Hydrogen in a hard sphere with a magnetic field

In atomic units and without spin, H = ½(p + A)² − 1/r, with A = 0.05(−y, x, 0), in the continuum ball r < 6, with ψ = 0 at its wall. Enclose E, the lowest level with L_z = 0 and even parity in z. Levels are counted within that sector.

Bounds are rounded outwards (lower ones and floors down, upper ones up). Gaps come from the printed numbers.

Split off U = 0.00125(x² + y²), which is at least 0 in the ball. The rest, including 0.05L_z, separates, and local energies bound its first levels:
level | orbital | at least
1 | 1s | −0.4993
2 | 2s | 0.0127
3 | 3d | 0.1803

Try f = (6 − r)Y(0, 0), where Y(ℓ, m) are normalized spherical harmonics with Condon–Shortley signs.
  (x² + y²)Y(0, 0) = r²[(2/3)Y(0, 0) − (2√5/15)Y(2, 0)], and ⟨r²⟩ = 72/7.
With ⟨½p²⟩ = 5/36 and ⟨1/r⟩ = 5/12, E ≤ 5/36 − 5/12 + 3/350 ≤ −0.2692, and the variance is 0.08719. Temple's bound E ≥ ⟨H⟩ − variance/(ρ − ⟨H⟩) needs a floor ρ under level 2 but above ⟨H⟩, and 0.0127 is one.

With ρ = 0.0127 as the floor for level 2, the single function f gives about −0.26921 − 0.08719/0.2819, so E ≥ −0.58.

Lehmann's lower bound is Temple's for the best mixture. Here it and Ritz's upper bound use polynomials in r, x, y and z that vanish at the wall, and Δ ≈ 0.520 is the distance to level 2.
degree | functions | Lehmann from 0.0127 | Ritz | gap/Δ | seconds, given the matrices
1 | 1 | −0.58 | −0.26 | 0.62 | 0.003
2 | 2 | −0.58 | −0.39 | 0.37 | 0.003
3 | 4 | −0.557 | −0.469 | 0.17 | 0.003
4 | 6 | −0.547 | −0.492 | 0.11 | 0.003
5 | 9 | −0.5039 | −0.4964 | 0.014 | 0.003
7 | 16 | −0.496924 | −0.496887 | 7.1e-5 | 0.004
9 | 25 | −0.496889247 | −0.496889191 | 1.1e-7 | 0.004

The best function has ⟨x² + y²⟩ ≈ 1.90 (f has 6.86), and its largest weights are 0.9999948 on Y(0, 0) and 5.2e-6 on Y(2, 0) (uncertified).

Scaling the applied field:
factor | steps in s | level 2's floor before | after | lower | upper
0.1 | 0 | 0.0127 | 0.0127 | −0.499254 | −0.499253
0.3 | 0 | 0.0127 | 0.0127 | −0.499061 | −0.499060
0.7 | 0 | 0.0127 | 0.0127 | −0.498103 | −0.498102
1 | 0 | 0.0127 | 0.0127 | −0.496890 | −0.496889
1.3 | 0 | 0.0127 | 0.0127 | −0.495262 | −0.495261